A lower bound worked in full for the methaniminium ion (H₂CNH₂⁺), (4e, 4o)

The model geometry is planar C2v, with these bond lengths in Å: C–N 1.28; C–H1, C–H2 1.09; N–H3, N–H4 1.02. Angles: H1–C–N 120°, H3–N–C 122°. H is the Coulomb Hamiltonian of 4 electrons in the 4 natural orbitals of a ¹A₁ CASSCF/cc-pVDZ solution, with 6 inner orbitals (4 a₁, 2 b₂) kept full.

Orbitals (C2v labels; main atomic weights):
1 (a₁): σ(C–N); N 2p 45%, C 2p 33%
2 (b₁): π(C–N); N 2p 68%, C 2p 32%
3 (b₁): π*(C–N); C 2p 64%, N 2p 31%
4 (a₁): σ*(C–N); C 2p 34%, N 2p 24%, C 2s 22%

With E_pq = Σ_σ a†_pσ a_qσ, and leaving out the constant energy of the nuclei and inner orbitals, H = Σ h_pq E_pq + ½ Σ (pq|rs)(E_pq E_rs − δ_qr E_ps). The integrals below, rounded to whole millihartrees (mEh), define this finite model, whose lower bounds say nothing about the continuum. Those not related to them by permutation symmetry are zero.
h₁₁ = −3074, h₂₂ = −2419, h₃₃ = −2020, h₄₄ = −1797, h₁₄ = −181, h₂₃ = 213
(11|11) = 789, (22|22) = 544, (33|33) = 577, (44|44) = 780, (11|22) = 576, (11|33) = 574, (11|44) = 755, (22|33) = 533, (22|44) = 580, (33|44) = 609
(12|12) = 56, (13|13) = 21, (14|14) = 178, (23|23) = 162, (24|24) = 35, (34|34) = 54
(11|14) = 57, (11|23) = −55, (12|13) = −1, (12|24) = 9, (12|34) = −48, (13|24) = −26, (13|34) = −4, (14|22) = 67, (14|23) = −133, (14|33) = 18, (14|44) = 43, (22|23) = −91, (23|33) = −34, (23|44) = −48, (24|34) = −2

Enclose its lowest singlet energy E by a trial state and a certificate short enough to check.

Energy bounds are rounded outwards (lower ones down, upper ones up), and floors on eigenvalues and the certificate's constant are rounded down. Gaps come from the printed energies.

The determinant Φ with occupations |2200⟩ has E₀ = 2h₁₁ + 2h₂₂ + (11|11) + (22|22) + 4(11|22) − 2(12|12) = −7461. These orthogonal functions have its spin:
E₃₂²Φ/2, with coupling to Φ (23|23) = 162, lies −2h₂₂ + 2h₃₃ − (22|22) + (33|33) − 4(11|22) + 4(11|33) + 2(12|12) − 2(13|13) = 893 above it
E₃₂E₄₁Φ, with squared norm 4 and coupling to Φ −2(13|24) + 4(14|23) = −480
E₄₁²Φ/2, with coupling to Φ (14|14) = 178
E₃₁²E₄₂²Φ/4, with coupling to Φ 0
On Φ and these, H − E₀ has the lower triangle [0; 162, 893; −480, −436, 8140; 178, 0, −436, 2603; 0, 178, −480, 162, 3512]. The coefficients 1, −0.15, 0.05, −0.06, 0.02 give E ≤ −7461 − 60.0027/1.0365 ≤ −7518.88. Full CI, which is numerically exact, gives E ≤ −7522.097, so the correlation energy E₀ − E is 61.097 mEh.

On 4 electrons, H is a sum over pairs of K = (h + h′)/3 + v, where h and h′ act on the pair's two electrons and v is their repulsion. A singlet has on average 3 singlet and 3 triplet pairs. Each costs at least K's lowest eigenvalue for its spin (the D condition). The normalized pair 11 has 2×(−3074)/3 + 789 = −1260.3, and 12 has (−3074 − 2419)/3 + 576 ± 56. Here are K's blocks, as rounded lower triangles, each with a floor on its eigenvalues that was proved by exact elimination.
Singlet 11, 14, 22, 23, 33, 44: [−1260.3; −4.7, −690.7; 56.0, 12.7, −1068.7; −1.4, −74.0, −28.3, −784.7; 21.0, −5.7, 162.0, 52.3, −769.7; 178.0, −24.5, 35.0, −2.8, 54.0, −418.0] ≥ −1307.5
Singlet 12, 13, 24, 34: [−1199.0; 15.0, −1103.0; 15.7, −181.0, −790.3; −159.0, −46.3, 21.0, −609.3] ≥ −1242.1
Triplet 12, 13, 24, 34: [−1311.0; 17.0, −1145.0; 2.3, 85.0, −860.3; 107.0, 38.3, 25.0, −717.3] ≥ −1330.4
Triplet 14, 23: [−1046.7; −22.0, −1108.7] ≥ −1115.8
So E ≥ −3×1307.5 − 3×1330.4 = −7913.7, a gap of 641% of the correlation energy.

Holes give the Q condition. The full shell has the Fock elements F₁₁ = −3074 + 789 + 2×576 − 56 + 2×574 − 21 + 2×755 − 178 = 1270, F₂₂ = −2419 + 544 + 2×576 − 56 + 2×533 − 162 + 2×580 − 35 = 1250, F₃₃ = −2020 + 577 + 2×574 − 21 + 2×533 − 162 + 2×609 − 54 = 1752, F₄₄ = −1797 + 780 + 2×755 − 178 + 2×580 − 35 + 2×609 − 54 = 2604, F₁₄ = 84 and F₂₃ = −115, and the energy tr(h + F) = −2434. Its 4 holes have −F for h and the same repulsion, and form 3 singlet and 3 triplet pairs.
Singlet 11, 14, 22, 23, 33, 44: [−57.7; 41.0, −358.3; 56.0, 12.7, −289.3; −1.4, −74.0, −74.5, −305.7; 21.0, −5.7, 162.0, 6.1, −591.0; 178.0, 21.2, 35.0, −2.8, 54.0, −956.0] ≥ −996.3
Singlet 12, 13, 24, 34: [−208.0; −17.7, −412.3; 48.0, −181.0, −669.7; −159.0, −14.0, −11.7, −789.0] ≥ −831.1
Triplet 12, 13, 24, 34: [−320.0; −15.7, −454.3; −30.0, 85.0, −739.7; 107.0, 6.0, −7.7, −897.0] ≥ −916.5
Triplet 14, 23: [−714.3; −22.0, −629.7] ≥ −719.8
So E ≥ −2434 − 3×996.3 − 3×916.5 = −8172.4, a gap of 1064%.

Subtracting squares first does better. Let γ_pq = ⟨E_pq⟩ and Γ_pq,rs = Σ_στ ⟨a†_pσ a†_qτ a_sτ a_rσ⟩ = Γ_qp,sr = Γ_rs,pq in a real state, so that ⟨H⟩ = Σ h_pq γ_pq + ½ Σ (pr|qs) Γ_pq,rs. ‖B‖² is ⟨B†B⟩ summed over any spin components, P†_pq = a†_p↑a†_q↓ + a†_q↑a†_p↓ (one term if p = q), and σ_pq = a†_p σ a_q with Pauli's matrices.
s₁ = ‖σ₄₄ + 0.75σ₁₁ + 0.54σ₃₃ + 0.06σ₁₄‖² = 1.6875γ₁₁ + 0.8748γ₃₃ + 3.0108γ₄₄ + 0.27γ₁₄ − 1.6875Γ₁₁,₁₁ − 0.81Γ₁₃,₁₃ − 1.62Γ₁₃,₃₁ − 1.5072Γ₁₄,₁₄ − 3.0036Γ₁₄,₄₁ − 0.8748Γ₃₃,₃₃ − 1.08Γ₃₄,₃₄ − 2.16Γ₃₄,₄₃ − 3Γ₄₄,₄₄ − 0.27Γ₁₁,₁₄ − 0.1296Γ₁₃,₃₄ − 0.0648Γ₁₃,₄₃ − 0.36Γ₁₄,₄₄
s₂ = ‖E₂₃ − 0.9E₁₄ + 0.25E₃₂ − 0.15E₄₁‖² = 0.0225γ₁₁ + 0.0625γ₂₂ + γ₃₃ + 0.81γ₄₄ + 0.8325Γ₁₄,₄₁ + 1.0625Γ₂₃,₃₂ + 0.27Γ₁₁,₄₄ − 0.75Γ₁₂,₄₃ − 1.875Γ₁₃,₄₂ + 0.5Γ₂₂,₃₃
s₃ = ‖P†₁₁ + 0.28P†₂₂ + 0.08P†₄₄ + 0.06P†₃₃‖² = 1.0884 − γ₁₁ − 0.0784γ₂₂ − 0.0036γ₃₃ − 0.0064γ₄₄ + 0.5Γ₁₁,₁₁ + 0.0392Γ₂₂,₂₂ + 0.0018Γ₃₃,₃₃ + 0.0032Γ₄₄,₄₄ + 0.28Γ₁₁,₂₂ + 0.06Γ₁₁,₃₃ + 0.08Γ₁₁,₄₄ + 0.0168Γ₂₂,₃₃ + 0.0224Γ₂₂,₄₄ + 0.0048Γ₃₃,₄₄
s₄ = ‖P†₂₂ − 0.33P†₂₃ + 0.15P†₃₃ + 0.08P†₁₄‖² = 1.2531 − 0.0064γ₁₁ − 1.1089γ₂₂ − 0.1314γ₃₃ − 0.0064γ₄₄ + 0.759γ₂₃ + 0.0064Γ₁₄,₁₄ + 0.0064Γ₁₄,₄₁ + 0.5Γ₂₂,₂₂ + 0.1089Γ₂₃,₂₃ + 0.1089Γ₂₃,₃₂ + 0.01125Γ₃₃,₃₃ + 0.16Γ₁₄,₂₂ − 0.0528Γ₁₄,₂₃ − 0.0528Γ₁₄,₃₂ + 0.024Γ₁₄,₃₃ − 0.66Γ₂₂,₂₃ + 0.15Γ₂₂,₃₃ − 0.099Γ₂₃,₃₃
s₅ = ‖E₁₄ − 0.12E₃₃ − 0.09E₃₂ + 0.07E₄₁‖² = 0.0049γ₁₁ + 0.0081γ₂₂ + 0.0144γ₃₃ + γ₄₄ + 0.0216γ₂₃ + 1.0049Γ₁₄,₄₁ + 0.0081Γ₂₃,₃₂ + 0.0144Γ₃₃,₃₃ + 0.14Γ₁₁,₄₄ − 0.18Γ₁₂,₄₃ − 0.0126Γ₁₃,₄₂ − 0.2568Γ₁₃,₄₃ + 0.0216Γ₂₃,₃₃
s₆ = ‖E₁₃ − 0.56E₂₄ − 0.04E₂₁‖² = 0.0016γ₁₁ + γ₃₃ + 0.3136γ₄₄ + 0.0448γ₁₄ + 0.0016Γ₁₂,₂₁ + Γ₁₃,₃₁ + 0.3136Γ₂₄,₄₂ − 0.08Γ₁₁,₂₃ + 0.0448Γ₁₂,₂₄ − 1.12Γ₁₄,₃₂
s₇ = ‖P†₂₂ − 0.29P†₁₁ + 0.16P†₃₃ + 0.01P†₄₄‖² = 1.1098 − 0.0841γ₁₁ − γ₂₂ − 0.0256γ₃₃ − 0.0001γ₄₄ + 0.04205Γ₁₁,₁₁ + 0.5Γ₂₂,₂₂ + 0.0128Γ₃₃,₃₃ + 0.00005Γ₄₄,₄₄ − 0.29Γ₁₁,₂₂ − 0.0464Γ₁₁,₃₃ − 0.0029Γ₁₁,₄₄ + 0.16Γ₂₂,₃₃ + 0.01Γ₂₂,₄₄ + 0.0016Γ₃₃,₄₄
s₈ = ‖σ₁₁ − 0.76σ₃₃ − 0.46σ₁₄ − 0.31σ₄₄‖² = 3γ₁₁ + 1.7328γ₃₃ + 0.9231γ₄₄ − 2.76γ₁₄ − 3Γ₁₁,₁₁ + 1.52Γ₁₃,₁₃ + 3.04Γ₁₃,₃₁ + 0.1968Γ₁₄,₁₄ + 1.0284Γ₁₄,₄₁ − 1.7328Γ₃₃,₃₃ − 0.4712Γ₃₄,₃₄ − 0.9424Γ₃₄,₄₃ − 0.2883Γ₄₄,₄₄ + 2.76Γ₁₁,₁₄ − 1.3984Γ₁₃,₃₄ − 0.6992Γ₁₃,₄₃ − 0.8556Γ₁₄,₄₄
s₉ = ‖E₂₄ + 0.57E₁₃ + 0.27E₂₁‖² = 0.0729γ₁₁ + 0.3249γ₃₃ + γ₄₄ + 0.54γ₁₄ + 0.0729Γ₁₂,₂₁ + 0.3249Γ₁₃,₃₁ + Γ₂₄,₄₂ + 0.3078Γ₁₁,₂₃ + 0.54Γ₁₂,₂₄ + 1.14Γ₁₄,₃₂

In ⟨H⟩ − 86.7s₁ − 182s₂ − 215s₃ − 127s₄ − 402s₅ − 115.5s₆ − 26s₇ − 3.2s₈ − 14.3s₉, these coefficients change:
constant: −1.0884×215 − 1.2531×127 − 1.1098×26 ≥ −422.01
γ₁₁: −3074 − 1.6875×86.7 − 0.0225×182 + 215 + 0.0064×127 − 0.0049×402 − 0.0016×115.5 + 0.0841×26 − 3×3.2 − 0.0729×14.3 ≈ −3019.2
γ₂₂: −2419 − 0.0625×182 + 0.0784×215 + 1.1089×127 − 0.0081×402 + 26 ≈ −2249.94
γ₃₃: −2020 − 0.8748×86.7 − 182 + 0.0036×215 + 0.1314×127 − 0.0144×402 − 115.5 + 0.0256×26 − 1.7328×3.2 − 0.3249×14.3 ≈ −2391.2
γ₄₄: −1797 − 3.0108×86.7 − 0.81×182 + 0.0064×215 + 0.0064×127 − 402 − 0.3136×115.5 + 0.0001×26 − 0.9231×3.2 − 14.3 ≈ −2658.74
γ₁₄: −362 − 0.27×86.7 − 0.0448×115.5 + 2.76×3.2 − 0.54×14.3 ≈ −389.47
γ₂₃: 426 − 0.759×127 − 0.0216×402 ≈ 320.92
Γ₁₁,₁₁: 394.5 + 1.6875×86.7 − 0.5×215 − 0.04205×26 + 3×3.2 ≈ 441.81
Γ₁₂,₂₁: 56 − 0.0016×115.5 − 0.0729×14.3 ≈ 54.77
Γ₁₃,₁₃: 574 + 0.81×86.7 − 1.52×3.2 ≈ 639.36
Γ₁₃,₃₁: 21 + 1.62×86.7 − 115.5 − 3.04×3.2 − 0.3249×14.3 ≈ 31.58
Γ₁₄,₁₄: 755 + 1.5072×86.7 − 0.0064×127 − 0.1968×3.2 ≈ 884.23
Γ₁₄,₄₁: 178 + 3.0036×86.7 − 0.8325×182 − 0.0064×127 − 1.0049×402 − 1.0284×3.2 ≈ −121.18
Γ₂₂,₂₂: 272 − 0.0392×215 − 0.5×127 − 0.5×26 ≈ 187.07
Γ₂₃,₂₃: 533 − 0.1089×127 ≈ 519.17
Γ₂₃,₃₂: 162 − 1.0625×182 − 0.1089×127 − 0.0081×402 ≈ −48.46
Γ₂₄,₄₂: 35 − 0.3136×115.5 − 14.3 ≈ −15.52
Γ₃₃,₃₃: 288.5 + 0.8748×86.7 − 0.0018×215 − 0.01125×127 − 0.0144×402 − 0.0128×26 + 1.7328×3.2 ≈ 361.95
Γ₃₄,₃₄: 609 + 1.08×86.7 + 0.4712×3.2 ≈ 704.14
Γ₃₄,₄₃: 54 + 2.16×86.7 + 0.9424×3.2 ≈ 244.29
Γ₄₄,₄₄: 390 + 3×86.7 − 0.0032×215 − 0.00005×26 + 0.2883×3.2 ≈ 650.33
Γ₁₁,₁₄: 114 + 0.27×86.7 − 2.76×3.2 ≈ 128.58
Γ₁₁,₂₂: 56 − 0.28×215 + 0.29×26 = 3.34
Γ₁₁,₂₃: −2 + 0.08×115.5 − 0.3078×14.3 ≈ 2.84
Γ₁₁,₃₃: 21 − 0.06×215 + 0.0464×26 ≈ 9.31
Γ₁₁,₄₄: 178 − 0.27×182 − 0.08×215 − 0.14×402 + 0.0029×26 ≈ 55.46
Γ₁₂,₂₄: 18 − 0.0448×115.5 − 0.54×14.3 ≈ 5.1
Γ₁₂,₄₃: −266 + 0.75×182 + 0.18×402 = −57.14
Γ₁₃,₃₄: −8 + 0.1296×86.7 + 1.3984×3.2 ≈ 7.71
Γ₁₃,₄₂: −266 + 1.875×182 + 0.0126×402 ≈ 80.32
Γ₁₃,₄₃: 36 + 0.0648×86.7 + 0.2568×402 + 0.6992×3.2 ≈ 147.09
Γ₁₄,₂₂: 18 − 0.16×127 = −2.32
Γ₁₄,₂₃: −96 + 0.0528×127 ≈ −89.29
Γ₁₄,₃₂: −52 + 0.0528×127 + 1.12×115.5 − 1.14×14.3 ≈ 67.76
Γ₁₄,₃₃: −8 − 0.024×127 ≈ −11.05
Γ₁₄,₄₄: 86 + 0.36×86.7 + 0.8556×3.2 ≈ 119.95
Γ₂₂,₂₃: −182 + 0.66×127 = −98.18
Γ₂₂,₃₃: 162 − 0.5×182 − 0.0168×215 − 0.15×127 − 0.16×26 ≈ 44.18
Γ₂₂,₄₄: 35 − 0.0224×215 − 0.01×26 ≈ 29.92
Γ₂₃,₃₃: −68 + 0.099×127 − 0.0216×402 ≈ −64.11
Γ₃₃,₄₄: 54 − 0.0048×215 − 0.0016×26 ≈ 52.93
Sharing each, unrounded, among its equal moments gives new integrals, and a new K.
Singlet 11, 14, 22, 23, 33, 44: [−1129.17; −0.88, −1129.59; 3.34, −1.64, −1125.82; 2.01, −10.77, 6.22, −1076.34; 9.31, −7.81, 44.18, 30.31, −870.23; 55.46, −6.98, 29.92, −2.83, 52.93, −471.83] ≥ −1133.98
Singlet 12, 13, 24, 34: [−1125.61; −2.51, −1132.52; 4.64, −7.84, −1071.75; −54.57, 12.49, 3.49, −734.88] ≥ −1133.98
Triplet 12, 13, 24, 34: [−1235.15; −0.51, −1195.68; 0.46, −88.16, −1040.71; 2.57, −4.78, 7.49, −1223.46] ≥ −1235.71
Triplet 14, 23: [−887.24; −78.53, −979.42] ≥ −1024.39
So E ≥ −422.01 − 3×1133.98 − 3×1235.71 = −7531.08, a gap of 15%, and with the short trial state −7531.08 ≤ E ≤ −7518.88.

What each square buys, with the weights optimized afresh each time:
square | E ≥ with those up to it | E ≥ with all but it
s₁ | −7797 | −7750
s₂ | −7724 | −7620.9
s₃ | −7662.6 | −7639.5
s₄ | −7620.6 | −7580.2
s₅ | −7570.1 | −7567.1
s₆ | −7541.5 | −7552.7
s₇ | −7535.0 | −7541.1
s₈ | −7532.0 | −7534.7
s₉ | −7530.5 | −7532.0

A semidefinite program over all squares of aa, a†a† and a†a (DQG) certifies −7523.385 (a gap of 2.1%, in 0.03 s). Adding T1 and T2′, the sums of two squares of cubic operators whose three-electron terms cancel, gives −7522.112 (a gap of 0.025%, in 0.07 s).